Testing a bound from the variance for a linear rotor in an axial field

(a) A linear rotor has H = L² + V with V = −(1/2) cos θ + 2 cos³θ, in units of its rotational constant. E₀ is its lowest energy. The ground state has no node, so work among functions of θ alone. Here ∇²ψ = ψ″ + ψ′ cot θ, with weight sin θ. With c = cos θ ∈ [−1, 1], V = 2c³ − c/2. The state ψ = 1 + 2c has mean energy η and variance σ². Let C = η − σ²/2, which is Temple's formula with the free problem's first spacing. Prove or refute the claim E₀ ≥ C.
(b) As in (a), with V = −(1/2) cos θ + 9 cos³θ (which becomes 9c³ − c/2).

Bounds are rounded outwards (lower ones down, upper ones up), energy variances are rounded up, and in the proof C is rounded towards E₀. Gaps and percentages come from the rounded numbers as printed.

(a) For ψ = 1 + 2c, (H − 2)ψ = 4c⁴ + 2c³ − c² − c/2 − 2. Averaging over the normalized measure, ⟨cⁿ⁺²⟩/⟨cⁿ⟩ = (n + 1)/(n + 3) and odd moments vanish, so ⟨c²⟩ = 1/3, ⟨c⁴⟩ = 1/5, ⟨c⁶⟩ = 1/7 and ⟨c⁸⟩ = 1/9. Then
  ‖ψ‖² = ⟨4c² + 4c + 1⟩ = 4/3 + 1 = 7/3
  (ψ, (H − 2)ψ) = ⟨8c⁵ + 8c⁴ − 2c² − 9c/2 − 2⟩ = 8/5 − 2/3 − 2 = −16/15
  ‖(H − 2)ψ‖² = ⟨16c⁸ + 16c⁷ − 4c⁶ − 8c⁵ − 17c⁴ − 7c³ + 17c²/4 + 2c + 4⟩ = 16/9 − 4/7 − 17/5 + 17/12 + 4 = 4061/1260
so η = 2 + (−16/15)/(7/3) = 54/35 and σ² = (4061/1260)/(7/3) − (16/35)² < 1.18. Exactly, σ² = 17233/14700, so C = 54/35 − (17233/14700)/2 = 28127/29400 > 0.956. Temple's inequality would need a proof that the rest of the spectrum in this sector lies above 54/35 + 2 = 124/35.

Take ψ = 1 − c/3, so that ψ′ = (1/3) sin θ. Averaging over the normalized measure, ⟨cⁿ⁺²⟩/⟨cⁿ⟩ = (n + 1)/(n + 3) and odd moments vanish, so ⟨c²⟩ = 1/3 and ⟨c⁴⟩ = 1/5. Then
  norm = ⟨c²/9 − 2c/3 + 1⟩ = 1/27 + 1 = 28/27
  kinetic = ⟨−c²/9 + 1/9⟩ = −1/27 + 1/9 = 2/27
  potential = ⟨2c⁵/9 − 4c⁴/3 + 35c³/18 + c²/3 − c/2⟩ = −4/15 + 1/9 = −7/45
and E₀ ≤ (2/27 − 7/45)/(28/27) = −11/140 < −0.078. That is less than C, so the claim is false.

A valid lower bound. For real W(θ), integrating ‖ψ′ + Wψ‖² by parts gives H = A†A + U, with A = d/dθ + W and U = V + div W − W², where div W = W′ + W cot θ. As A†A ≥ 0, E₀ ≥ inf U, and a number lies under U if the difference can be written with no negative term. With W = (bc² + a) sin θ, U = b²c⁶ + (2ab − b²)c⁴ + (4b + 2)c³ + (a² − 2ab)c² + (2a − 2b − 1/2)c − a², and inf U is largest near a = −0.250 and b = −0.479. For W = (−c²/2 − 1/4) sin θ,
  div W = c/2 − 2c³ and W² = −c⁶/4 + 3c²/16 + 1/16
  U = c⁶/4 − 3c²/16 − 1/16
  U + 1/8 = c⁶/4 − 3c²/16 + 1/16 = (c² − 1/2)²(c²/4 + 1/4) ≥ 0
so E₀ ≥ −1/8 = −0.125.

So −0.125 ≤ E₀ ≤ −0.078, a gap of 3.3% of the zero-point energy (1.41). Numerically (uncertified) E₀ ≈ −0.0891. On the same scale the lower bound misses it by 2.5%, and the upper by 0.79%. C ≈ 0.9567 lies above the numerical E₀ by 74% of that scale. The next level in this sector is near 1.98, against η ≈ 1.54.

(b) For ψ = 1 + 2c, (H − 4)ψ = 18c⁴ + 9c³ − c² − 9c/2 − 4. Averaging over the normalized measure, ⟨cⁿ⁺²⟩/⟨cⁿ⟩ = (n + 1)/(n + 3) and odd moments vanish, so ⟨c²⟩ = 1/3, ⟨c⁴⟩ = 1/5, ⟨c⁶⟩ = 1/7 and ⟨c⁸⟩ = 1/9. Then
  ‖ψ‖² = ⟨4c² + 4c + 1⟩ = 4/3 + 1 = 7/3
  (ψ, (H − 4)ψ) = ⟨36c⁵ + 36c⁴ + 7c³ − 10c² − 25c/2 − 4⟩ = 36/5 − 10/3 − 4 = −2/15
  ‖(H − 4)ψ‖² = ⟨324c⁸ + 324c⁷ + 45c⁶ − 180c⁵ − 224c⁴ − 63c³ + 113c²/4 + 36c + 16⟩ = 36 + 45/7 − 224/5 + 113/12 + 16 = 9679/420
so η = 4 + (−2/15)/(7/3) = 138/35 and σ² = (9679/420)/(7/3) − (2/35)² < 9.88. Exactly, σ² = 48379/4900, so C = 138/35 − (48379/4900)/2 = −9739/9800 > −1.00. Temple's inequality would need a proof that the rest of the spectrum in this sector lies above 138/35 + 2 = 208/35.

Take ψ = 1 − c, so that ψ′ = sin θ. Averaging over the normalized measure, ⟨cⁿ⁺²⟩/⟨cⁿ⟩ = (n + 1)/(n + 3) and odd moments vanish, so ⟨c²⟩ = 1/3 and ⟨c⁴⟩ = 1/5. Then
  norm = ⟨c² − 2c + 1⟩ = 1/3 + 1 = 4/3
  kinetic = ⟨−c² + 1⟩ = −1/3 + 1 = 2/3
  potential = ⟨9c⁵ − 18c⁴ + 17c³/2 + c² − c/2⟩ = −18/5 + 1/3 = −49/15
and E₀ ≤ (2/3 − 49/15)/(4/3) = −39/20 = −1.95. That is less than C, so the claim is false.

A valid lower bound. With W = (bc + a) sin θ, U = b²c⁴ + (2ab + 9)c³ + (a² − b² + 3b)c² + (−2ab + 2a − 1/2)c − a² − b, and inf U is largest near a = −1.18 and b = 1.57. For W = (8c/5 − 23/20) sin θ,
  div W = 24c²/5 − 23c/10 − 8/5 and W² = −64c⁴/25 + 92c³/25 + 99c²/80 − 92c/25 + 529/400
  U = 64c⁴/25 + 133c³/25 + 57c²/16 + 22c/25 − 1169/400
  U + 303/100 = (c + 7/8)²[(64/25)(c + 21/128)² + 407/6400] + (c/200 + 31/5120) ≥ 0
so E₀ ≥ −303/100 = −3.03.

So −3.03 ≤ E₀ ≤ −1.95, a gap of 20% of the zero-point energy (5.53). Numerically (uncertified) E₀ ≈ −2.966. On the same scale the lower bound misses it by 1.2%, and the upper by 18%. C ≈ −0.994 lies above the numerical E₀ by 36% of that scale. The next level in this sector is near 2.03, against η ≈ 3.94.